The ground-state spin of Ni₁₂ as a cubane inside an eight-membered ring

All 12 sites are Ni²⁺ (s = 1). H = Σ J Sᵢ·Sⱼ over 26 bonds (model values, cm⁻¹):
J = 8 on 1–5, 2–7, 3–9, 4–11
J = 4 on 1–2, 1–3, 1–4, 2–3, 2–4, 3–4, 5–6, 5–12, 6–7, 7–8, 8–9, 9–10, 10–11, 11–12
J = −4 on 1–6, 1–12, 2–6, 2–8, 3–8, 3–10, 4–10, 4–12
Without diagonalizing, which total spin from 0 to 12 has the least energy E(S)? M is the total Sᶻ.

Bounds are rounded outwards (lower ones down, upper ones up). Differences and the percentage come from the printed bounds.

Lieb–Mattis fails on the loop 1–2–3–1, with its 3 antiferromagnetic bonds. A best collinear state turns 3, 4, 5, 7, 10 down and frustrates 1–2, 3–4, 3–8, 4–12, 8–9, 11–12, for an energy −120 + 2×24 = −72 and |M| = 2. Others tie with it at |M| = 0 and 4.

S(A) sums the spins on the sites A, and a ⊗ b → c gives the sizes of two spins and of their sum. In a coupled state Sᵢ acts as gᵢS(A) (projection theorem), with g = 1 at first. Joining A to B adds the energy K times the product S(A)·S(B), where K = Σ J gᵢgⱼ over the bonds between them:
  Align S(1,6) to 2: g = 1/2, inner bonds −4×1 = −4.
  Align S(2,8) to 2: g = 1/2, inner bonds −4×1 = −4.
  Align S(3,10) to 2: g = 1/2, inner bonds −4×1 = −4.
  Align S(4,12) to 2: g = 1/2, inner bonds −4×1 = −4.
  S(3,10) with S₉, 2 ⊗ 1 → 1: product (2 − 6 − 2)/2 = −3, K = 8×(1/2) + 4×(1/2) = 6, energy −18; g scales by (6 − 3)/2 = 3/2 and −1/2.
  S(4,12) with S₁₁, 2 ⊗ 1 → 1: product (2 − 6 − 2)/2 = −3, K = 8×(1/2) + 4×(1/2) = 6, energy −18; g scales by (6 − 3)/2 = 3/2 and −1/2.
  S(4,11,12) with S₇, 1 ⊗ 1 → 2: product (6 − 2 − 2)/2 = 1, K = 0, energy 0; g scales by 1/2 and 1/2.
  S(2,8) with S(4,7,11,12), 2 ⊗ 2 → 0: product (0 − 6 − 6)/2 = −6, K = 4×(3/8)×(1/2) + 8×(1/2)×(1/2) + 4×(1/2)×(1/2) = 3.75, energy −22.5.
  S(3,9,10) with S₅, 1 ⊗ 1 → 2: product (6 − 2 − 2)/2 = 1, K = 0, energy 0; g scales by 1/2 and 1/2.
  S(1,6) with S(3,5,9,10), 2 ⊗ 2 → 0: product (0 − 6 − 6)/2 = −6, K = 4×(3/8)×(1/2) + 8×(1/2)×(1/2) + 4×(1/2)×(1/2) = 3.75, energy −22.5.
So min E ≤ −4×4 − 2×18 − 2×22.5 = −97, with S = 0. A matrix-product state certifies E(0) ≤ −110.28. Any sector with a lower bound above that is out.

Split H − 16M into solvable pieces, whose minima add up to a lower bound. M′ is a piece's own M:
  8 S₁·S₅ − 8M′ is least at 1 ⊗ 1 → 0: 8×(−2) − 8×0 = −16; likewise S₂·S₇, S₃·S₉ and S₄·S₁₁
  −4 S₁·S₆ is least at 1 ⊗ 1 → 2: 4×(−1) = −4; likewise S₁·S₁₂, S₂·S₆, S₂·S₈, S₃·S₈, S₃·S₁₀, S₄·S₁₀ and S₄·S₁₂
  4 S₅·S(6,12) − 8M′ is least at 1 ⊗ 2 → 1: 4×(−3) − 8×1 = −20; likewise S₇·S(6,8), S₉·S(8,10) and S₁₁·S(10,12)
  2 S(1,2,3,4)² − 8M′ is least at spin 1: 2×2 − 8×1 = −4
The pieces' fields total 2×8 = 16 on every site. Subtract the squares' s(s+1) terms, 16. The sum is −4×16 − 8×4 − 4×20 − 4 − 16 = −196, so at M = S, E(S) ≥ −196 + 16S. That reaches −110.28 at S ≈ 5.36, and excludes S ≥ 6.

A moment bound minimizes ⟨H⟩ requiring only ⟨O†O⟩ ≥ 0 for spin polynomials O of a given degree (at degree 3, scalars and vectors on connected sites), and that S² acts as S(S+1) in the moments used. Optimality adds two facts about a sector's lowest state: ⟨[H, Sᵢ·Sⱼ×Sₖ]⟩ = 0, and ⟨[O, [H, O]]⟩ ≥ 0 for O = Σ c Sᵢ·Sⱼ. Certified bounds on E(S) (costs are for S = 0), with a dash where one wasn't run:
S | multiplets | degree 1 (13 moments, <0.1 s) ≥ | degree 2 (330, 0.4 s) ≥ | + optimality (330, 0.6 s) ≥ | + degree 3 (2529, 15 s) ≥ | trial ≤
0 | 4213 | −170.51 | −113.86 | −113.15 | −110.84 | −110.28
1 | 11,298 | −170.30 | −114.01 | −113.28 | −111.01 | −109.25
2 | 15,026 | −169.40 | −113.26 | −112.59 | −110.41 | −108.86
3 | 14,938 | −167.14 | −110.99 | −110.40 | −108.26 | –
4 | 12,078 | −162.67 | −106.06 | – | – | –
5 | 8162 | −155.15 | −95.29 | – | – | –
The spins not listed are already excluded.

Degree 1 removes none; degree 2 removes S = 4 and 5; optimality removes none; degree 3 removes S = 3. E(0) is enclosed to 0.56 cm⁻¹ (0.51% of 110.28). The bounds don't decide among S = 0, 1 and 2. The trial energy for S = 1 is 1.03 cm⁻¹ above that for 0, and E(1) is enclosed to 1.76.

Uncertified, symmetrized ⟨Sᵢ·Sⱼ⟩ at S = 0 in the last relaxation (trial state in brackets), for one bond of each symmetry class: −0.06 (−0.06) on 1–2, −1.10 (−1.07) on 1–3, −1.52 (−1.52) on 1–5, 0.70 (0.69) on 1–6, −0.94 (−0.93) on 5–6.